How much frustration a ferromagnet on a bond-depleted simple cubic lattice survives, J = (J₁, −1, −1, −1)

Spins 1/2 sit on an infinite simple cubic lattice with 1/6 of its bonds removed. Its 3D cell has four sites (A1 to A4), and A3(−1,0,0) is A3 shifted by (−1,0,0) cells. Each cell's ten bonds form four symmetry classes:
class 1, J₁ > 0: A1–A4, A2–A3(−1,0,0) (making dimers)
class 2, J₂ = −1: A1–A4(−1,0,1), A2–A3(0,0,1) (making dimers)
class 3, J₃ = −1: A1–A4(−1,0,0), A2–A3 (making dimers)
class 4, J₄ = −1: A1–A2, A1–A2(0,1,0), A3–A4, A3–A4(0,−1,0) (making chains)
H = Σ J Sᵢ·Sⱼ counts each bond once, with ħ = 1. Bound J₁*, the largest J₁ at which the fully polarized state is a ground state.

Bounds are rounded outwards (lower ones down, upper ones up), and a tiny safety margin can shift even round values. Gaps come from the printed bounds.

Let p₁, p₂, p₃, p₄ average the singlet projector Π = 1/4 − S·S by class. A cell's energy exceeds the polarized state's by −2J₁p₁ + 2p₂ + 2p₃ + 4p₄. Three spins obey aΠ₁₂ + bΠ₂₃ ≥ Π₁₃/(1/a + 1/b) for a, b > 0, like conductances in series. The path A1–A2(0,1,0)–A3(0,1,0)–A4 spans a class-1 bond. Sharing each ferromagnetic coupling among that path's symmetry copies gives 1 to its one class-3 bond and 1 to each of its two class-4 bonds. So J₁* ≥ 1/(1 + 2 × 1) = 1/3.

To test magnons of long wavelength, tilt the spins by small angles proportional to u = 0, 2, 3, 5 on A1, A2, A3, A4, growing by 6, 0 and 0 per cell along the axes. A bond's Π is then proportional to (Δu)², and by class Σ(Δu)² is 2 × 5² = 50, 2 × 1² = 2, 2 × 1² = 2 and 4 × 2² = 16. So J₁* ≤ (2 + 2 + 16)/50 = 2/5 = 0.4.

A search for compact bound states of two, three or four magnons found none that beats one magnon.

Spread the coefficients of −2J₁p₁ + 2p₂ + 2p₃ + 4p₄ over a cluster to make an operator W, perhaps with added terms whose weights cancel over equivalent places. If W ≥ 0, then summing its symmetry copies shows that no state lies below the polarized one, so J₁* ≥ J₁. Here is one of 34 clusters tried with tuned weights, the best trade-off of bound and simplicity in its size range:
I, a hexagon with two of its 16 neighbours: A1, A2, A3, A2(0,0,−1), A1(0,0,−1), A4(−1,0,0), A4, A3(−1,0,0)
The table has the best J₁ at which a search by Newton's method certified each, to 0.001, with the number of free weights in brackets.
cluster | sites | equal weights | tuned weights | added pair terms | added four-site terms | gap relative to 0.400 | seconds
I | 8 | 0.370 | 0.395 (2) | 0.399 (4) | none free | 0.25% | 0.4

At J₁ = 0.39, number the sites of I from 1 to 8 and share out these weights evenly:
Π, class 1, total −0.78: −0.78 over 1–7, 2–8
Π, class 2, total 2: 2 over 3–4, 5–6
Π, class 3, total 2: 2 over 1–6, 2–3
Π, class 4, total 4: 1.5 over 1–2; 2 over 3–7, 6–8; 0.5 over 4–5
Interval Cholesky factorization proves W ≥ 0.0056 outside the polarized multiplet, where it vanishes, so J₁* ≥ 0.39. The table's 0.395 comes from a separate certificate at that J₁, with the weights tuned to seven decimals.

The best lower bound is the table's entry for I with added pair terms, whose certificate isn't printed. So 0.399 ≤ J₁* ≤ 0.400. The two sides are only 0.001 apart.